Casimir bounds for a Heisenberg magnet on the infinite stack of honeycomb layers

Site i has spin sᵢ and spin vector Sᵢ (ħ = 1), for which its name also stands. Letters name the sites of a cell, subscripts give the cell's coordinates, and H is the sum of h over all translations. Enclose the ground-state energy per cell, e₀, for
  (a) h = 2a₀₀₀·b₀₀₀ + 2a₁₀₀·b₀₀₀ + 2a₀₁₀·b₀₀₀ + a₀₀₀·a₀₀₁ + b₀₀₀·b₀₀₁, with all spins 3/2
  (b) h = a₀₀₀·b₀₀₀ + a₁₀₀·b₀₀₀ + a₀₁₀·b₀₀₀ + a₀₀₀·a₀₀₁ + b₀₀₀·b₀₀₁, with all spins 5/2
  (c) h = 3a₀₀₀·b₀₀₀ + 3a₁₀₀·b₀₀₀ + 3a₀₁₀·b₀₀₀ + a₀₀₀·a₀₀₁ + b₀₀₀·b₀₀₁, with all spins 1

(a) Giving each term its own lowest eigenvalue, e₀ ≥ −30. Larger blocks can do better, and the addition of angular momenta solves some of them. Translates of a term count as the same term.

If the spins of two groups of sites add up to p ≥ q, the scalar product of their spin vectors is at least −q(p + 1). Allowing stars (a site with some of its neighbours), write h as the sum of the left sides in
  a₁₁₀·(b₁₀₀ + b₀₁₀ + b₁₁₀) ≥ −(3/2)·(11/2) = −33/4
  (1/2)a₁₁₁·(a₁₁₀ + b₁₀₁ + b₀₁₁ + b₁₁₁ + a₁₁₂) ≥ −(1/2)·(3/2)·(17/2) = −51/8
  (1/2)b₀₀₁·(b₀₀₀ + a₀₀₁ + a₁₀₁ + a₀₁₁ + b₀₀₂) ≥ −51/8
The shared terms add up: 1 + 1/2 + 1/2 = 2 for a₀₁₀·b₀₀₀, a₁₀₀·b₀₀₀, a₀₀₀·b₀₀₀; (1/2)·2 = 1 for a₀₀₀·a₀₀₁, b₀₀₀·b₀₀₁. So e₀ ≥ −21. Allowing bipartite blocks (two groups with every bond between them) gains nothing.

For an upper bound, take the state, repeated under the translations (x, y, z) with z even, with
  a₀₀₀ᶻ = b₀₀₁ᶻ = −3/2, a₀₀₁ᶻ = b₀₁₀ᶻ = 3/2
A bond between separate factors of the state gives ⟨Sᵢᶻ⟩⟨Sⱼᶻ⟩. Two cells give e₀ ≤ [2·(−3/2)·(3/2) + 2·(3/2)·(−3/2) + 2·(3/2)·(−3/2) + (−3/2)·(3/2) + (3/2)·(−3/2) + 2·(3/2)·(−3/2) + 2·(−3/2)·(3/2) + 2·(−3/2)·(3/2) + (3/2)·(−3/2) + (−3/2)·(3/2)]/2 = −18.

Hence −21 ≤ e₀ ≤ −18, a gap of 17% of the trial energy's depth below the spectrum's mean (at 0).

(b) Term by term, e₀ ≥ −175/4.

Allowing stars, write h as the sum of the left sides in
  (1/2)a₁₁₁·(a₁₁₀ + b₁₀₁ + b₀₁₁ + b₁₁₁ + a₁₁₂) ≥ −(1/2)·(5/2)·(27/2) = −135/8
  (1/2)b₀₀₁·(b₀₀₀ + a₀₀₁ + a₁₀₁ + a₀₁₁ + b₀₀₂) ≥ −135/8
Here (1/2)·2 = 1 for a₀₀₀·a₀₀₁, b₀₀₀·b₀₀₁; 1/2 + 1/2 = 1 for a₀₁₀·b₀₀₀, a₁₀₀·b₀₀₀, a₀₀₀·b₀₀₀. So e₀ ≥ −135/4 = −33.75. Allowing bipartite blocks gains nothing.

For an upper bound, take the state, repeated under the translations (x, y, z) with z even, with
  a₀₀₀ᶻ = b₀₀₁ᶻ = −5/2, a₀₀₁ᶻ = b₀₁₀ᶻ = 5/2
Two cells give e₀ ≤ [(−5/2)·(5/2) + (5/2)·(−5/2) + (5/2)·(−5/2) + (−5/2)·(5/2) + (5/2)·(−5/2) + (5/2)·(−5/2) + (−5/2)·(5/2) + (−5/2)·(5/2) + (5/2)·(−5/2) + (−5/2)·(5/2)]/2 = −125/4 = −31.25.

Hence −33.75 ≤ e₀ ≤ −31.25, a gap of 8.0% of the trial energy's depth below the spectrum's mean (at 0).

(c) Term by term, e₀ ≥ −22.

Allowing stars, write h as the sum of the left sides in
  2a₁₁₀·(b₁₀₀ + b₀₁₀ + b₁₁₀) ≥ −2·1·4 = −8
  (1/2)a₁₁₁·(a₁₁₀ + b₁₀₁ + b₀₁₁ + b₁₁₁ + a₁₁₂) ≥ −(1/2)·1·6 = −3
  (1/2)b₀₀₁·(b₀₀₀ + a₀₀₁ + a₁₀₁ + a₀₁₁ + b₀₀₂) ≥ −3
Here 2 + 1/2 + 1/2 = 3 for a₀₁₀·b₀₀₀, a₁₀₀·b₀₀₀, a₀₀₀·b₀₀₀; (1/2)·2 = 1 for a₀₀₀·a₀₀₁, b₀₀₀·b₀₀₁. So e₀ ≥ −14. Allowing bipartite blocks gains nothing.

For an upper bound, take the state, repeated under the translations (x, y, z) with z even, with
  a₀₀₁ᶻ = b₁₀₀ᶻ = −1, a₁₁₀ᶻ = b₁₀₁ᶻ = 1
Two cells give e₀ ≤ [3·(−1) + 3·(−1) + 3·(−1) − 1 − 1 + 3·(−1) + 3·(−1) + 3·(−1) − 1 − 1]/2 = −11.

Hence −14 ≤ e₀ ≤ −11, a gap of 27% of the trial energy's depth below the spectrum's mean (at 0).